A moment hierarchy for spins 1 on a 15-site fragment of the body-centred cubic lattice

All 15 sites have spin s = 1. H = Σ J Sᵢ·Sⱼ over 28 bonds:
J = 1 on 1–3, 1–4, 2–3, 2–4, 3–6, 3–7, 3–9, 4–7, 4–8, 4–9, 5–10, 5–11, 6–10, 6–12, 7–10, 7–11, 7–12, 7–13, 8–11, 8–13, 9–12, 9–13, 10–14, 10–15, 11–14, 11–15, 12–15, 13–15
It has 1.4×10⁷ states and 16 site symmetries. Enclose its ground-state energy E₀.

Bounds, including those in the coupled state's steps, are rounded outwards (lower ones down, upper ones up). Gaps and percentages come from the printed bounds.

Luttinger–Tisza. As a matrix, J + diag(μ) ⪰ 0 for μ = 2 on {1,2,5,14}, 5 on {3,4,10,11}, 3 on {6,8}, 6 on {7} and 4 on {9,12,13,15}. Then H + ½Σ μSᵢ² is a sum of squares, and E₀ ≥ −½Σ μ s(s+1) = −½(4×2×2 + 4×5×2 + 2×3×2 + 6×2 + 4×4×2) ≥ −56.000. With s² instead, unentangled states have ⟨H⟩ ≥ −28.000.

Or split H into solvable pieces and their symmetry images, and add up the minima. S(A) sums the spins on the sites A:
  S₃·S(1,2,6,7,9) ≥ −1×(5 + 1) = −6; likewise S₄·S(1,2,7,8,9), S₁₀·S(5,6,7,14,15) and S₁₁·S(5,7,8,14,15)
  S₁₂·S(6,7,9,15) ≥ −1×(4 + 1) = −5; likewise S₁₃·S(7,8,9,15)
So E₀ ≥ −4×6 − 2×5 = −34. Luttinger–Tisza's optimum would make S₃·S(1,2,6,7,9) ≈ −10.0, below its minimum.

From above, couple spins of sizes a and b to c (a ⊗ b → c), step by step. In a coupled state Sᵢ acts as gᵢS(A) (projection theorem), with g = 1 at first. Joining A to B adds the energy K times the product S(A)·S(B), where K = Σ J gᵢgⱼ over the bonds between them:
  Align S(1,2,6,7,9) to 5: g = 1/5.
  Align S(5,14) to 2: g = 1/2.
  Align S(10,11) to 2: g = 1/2.
  Align S(12,13) to 2: g = 1/2.
  S(1,2,6,7,9) with S₃, 5 ⊗ 1 → 4: product (20 − 30 − 2)/2 = −6, K = 5×1×(1/5) = 1, energy −6; g scales by (30 − 6)/20 = 6/5 and −1/5.
  S(1,2,3,6,7,9) with S₈, 4 ⊗ 1 → 5: product (30 − 20 − 2)/2 = 4, K = 0, energy 0; g scales by (20 + 4)/30 = 4/5 and 1/5.
  S(1,2,3,6,7,8,9) with S₄, 5 ⊗ 1 → 4: product (20 − 30 − 2)/2 = −6, K = 4×1×(24/125) + 1×(1/5) = 0.968, energy −5.808; g scales by (30 − 6)/20 = 6/5 and −1/5.
  S(1,2,3,4,6,7,8,9) with S₁₅, 4 ⊗ 1 → 5: product (30 − 20 − 2)/2 = 4, K = 0, energy 0; g scales by (20 + 4)/30 = 4/5 and 1/5.
  S(1,2,3,4,6,7,8,9,15) with S(12,13), 5 ⊗ 2 → 3: product (12 − 30 − 6)/2 = −12, K = 5×1×(576/3125)×(1/2) + 1×(24/125)×(1/2) + 2×1×(1/5)×(1/2) = 0.7568, energy −9.0816; g scales by (30 − 12)/12 = 3/2 and −1/2.
  S(1,2,3,4,6,7,8,9,12,13,15) with S(5,14), 3 ⊗ 2 → 5: product (30 − 12 − 6)/2 = 6, K = 0, energy 0; g scales by (12 + 6)/30 = 3/5 and 2/5.
  S(1…9,12,13,14,15) with S(10,11), 5 ⊗ 2 → 3: product (12 − 30 − 6)/2 = −12, K = 4×1×(1/5)×(1/2) + 3×1×(2592/15625)×(1/2) + 1×(108/625)×(1/2) + 2×1×(9/50)×(1/2) = 0.915232, energy < −10.9827.
So E₀ ≤ −6 − 5.808 − 9.0816 − 10.9827 < −31.872, with S = 3.

Matrix-product states of spin 3 keeping 10, 30, 100 and 300 multiplets (5 s) certify E₀ ≤ −32.800, −32.973, −32.983 and −32.983. From below, minimize ⟨H⟩ over moments that obey ⟨O†O⟩ ≥ 0 for O in a growing span of operators, and two commutator conditions that any ground state meets. Quadratics are Sᵢ·Sⱼ, Sᵢ×Sⱼ and the symmetric traceless tensors SᵢᵃSⱼᵇ (also with i = j). Gaps are relative to the best trial energy, −32.983:
  the identity and the 15 spins, which is Luttinger–Tisza with the best μ (29 moments, <0.1 s): E₀ ≥ −56.000, gap 70%
  + quadratics on the 28 bonds (304 moments, 0.2 s): E₀ ≥ −34.242, gap 3.8%
  + quadratics on 70 pairs within distance 2 (875 moments, 1 s): E₀ ≥ −33.182, gap 0.60%
  + quadratics on all 105 pairs (977 moments, 1 s): E₀ ≥ −33.084, gap 0.31%
  + ⟨[H, Sᵢ·Sⱼ×Sₖ]⟩ = 0 (977 moments, 1 s): E₀ ≥ −33.080, gap 0.29%
  + ⟨[O†, [H, O]]⟩ ≥ 0 (977 moments, 5 s): E₀ ≥ −33.069, gap 0.26%
So −2.2046 ≤ E₀/15 ≤ −2.1988. Entanglement gains at least −28 + 32.983 = 4.983, and the enclosure's width, 0.086, is 1.7% of that.

The quadratics gain 22.916 in reaching −33.084. That bound falls to −34.624 (7% of the gain lost) without Sᵢ·Sⱼ, falls to −40.957 (34% of the gain lost) without Sᵢ×Sⱼ and barely changes without the tensors.

Uncertified mean ⟨Sᵢ·Sⱼ⟩ in the last relaxation (trial state in brackets), for 42 of the 105 pairs:
  distance 1: −1.232 (−1.230) on 8 pairs like 1–3, −1.161 (−1.158) on 4 pairs like 3–6, −1.085 (−1.082) on 4 pairs like 3–7, −1.145 (−1.142) on 4 pairs like 3–9, −1.269 (−1.261) on 2 pairs like 6–12, −1.150 (−1.148) on 2 pairs like 7–12, −1.205 (−1.199) on 4 pairs like 9–12
  distance 2: 1.000 (1.000) on 2 pairs like 1–2
  distance 3: −0.837 (−0.847) on 8 pairs like 1–10
  distance 4: 0.874 (0.880) on 4 pairs like 1–5
The pieces' gap of 3.1% arises as the trial state's unrounded correlations give S₃·S(1,2,6,7,9) ≈ −5.84 against −6 and S₁₂·S(6,7,9,15) ≈ −4.81 against −5.

With ⟨H⟩ at most the trial energy, quadratics and commutators certify that in any ground state ⟨Sᵢ·Sⱼ⟩, averaged over the 4 pairs like 3–7, is in [−1.108, −1.046], below the unentangled limit −1. Likewise 11.4 ≤ S(S+1) ≤ 12.5, so the total spin is 3. As no loop is frustrated, Lieb–Mattis agrees.